A Landau-level droplet of four spin-polarized fermions at L = 14 with inverse-square repulsion: bounds from smaller clusters

Four spin-polarized fermions in the plane are restricted to one Landau level, with orbitals of angular momentum 0, 1, 2, … and total angular momentum L = 14, which leaves 15 states. A pair of relative angular momentum m (odd) has the energy V_m = 1/m, which is 1/r² in the lowest level, scaled. Bound the least interaction energy E.

Bounds are rounded outwards (lower ones down, upper ones up), the certificate's constant down, and the first term of each S(x) up. Gaps come from the printed numbers.

The energy is Σ V_m n_m, where n_m ≥ 0 is the mean number of pairs with that m, so conditions on the n_m bound it from below. The m of the 6 pairs sum to 4/2 times the part of L that isn't in the centre of mass, so Σ m n_m ≤ 4·14/2 = 28, a mean m ≤ 14/3. The optimum, on the convex hull of V_m, is n₃ = 1 and n₅ = 5, with V₃ = 1/3 and V₅ = 0.2, so E ≥ 1·(1/3) + 5·0.2 → 1.33.

The guiding-centre structure factor at wave number √x is a mean square. Averaged over directions, that says S(x) = 2 exp(x/2) + Σ n_m L_m(x) ≥ 0, with Laguerre's L_m. With the first term rounded up, that optimum has S(0.7) ≈ 2.84 + 1·(−0.422) + 5·(−0.573) ≈ −0.4. Imposing it at 19 points up to x = 5 gives 1.44, at n₃ ≈ 2.30, n₅ ≈ 3.05 and n₉ ≈ 0.648 (rounded afterwards). The rounded certificate is V_m ≥ 0.5835 − 0.0472 m + 0.258 L_m(0.7) for m = 1, 3, …, 13, so E ≥ 6·0.5835 − 0.0472·28 − 0.258·2.84 ≥ 1.44.

Clusters give another bound. Let e_k(M) be the least energy of k particles with angular momentum M. Any k of the four have the same energy per pair as the whole, and a mean internal M ≤ 14(k − 1)/3, so the lower convex hull of e_k over all M ≤ 14 bounds that energy. Only M near the mean are listed, but the hull also takes in the others, bounded by diagonalization or by the hull for k − 1.
k = 3, mean M ≤ 28/3: for M = 5 to 14, e₃ ≥ 2, 1.3, 1.3, 1.3, 0.7543, 0.7543, 0.7236, 0.55, 0.55, 0.5452. The hull rests on M = 9 and 12, so E ≥ (6/3)·[(8/9)·0.7543 + (1/9)·0.55] ≥ 1.46.

From above, the best single configuration, in the orbitals 2, 3, 4, 5, has n₁, n₃, …, n₁₃ ≈ 1.21, 1.38, 1.61, 1.31, 0.49, 0, 0 and, from all its unrounded n_m, E ≤ 2.24. Diagonalization gives 0.47, 2.68, 1.36, 0.70, 0.51, 0.26, 0.03 and E ≤ 1.82.
bound | largest matrix | E ≥ | gap/1.82 | time
pairs | 1 | 1.33 | 27% | –
pairs and S(x) | 1 | 1.44 | 21% | 2 ms
k = 3 | 16 | 1.46 | 20% | 10 ms

For L = 11 to 16, the best of these methods, rerun at each L, put E in [2.11, 2.74], [1.87, 2.47], [1.62, 2.42], [1.46, 1.82], [1.37, 1.82], [1.28, 1.78].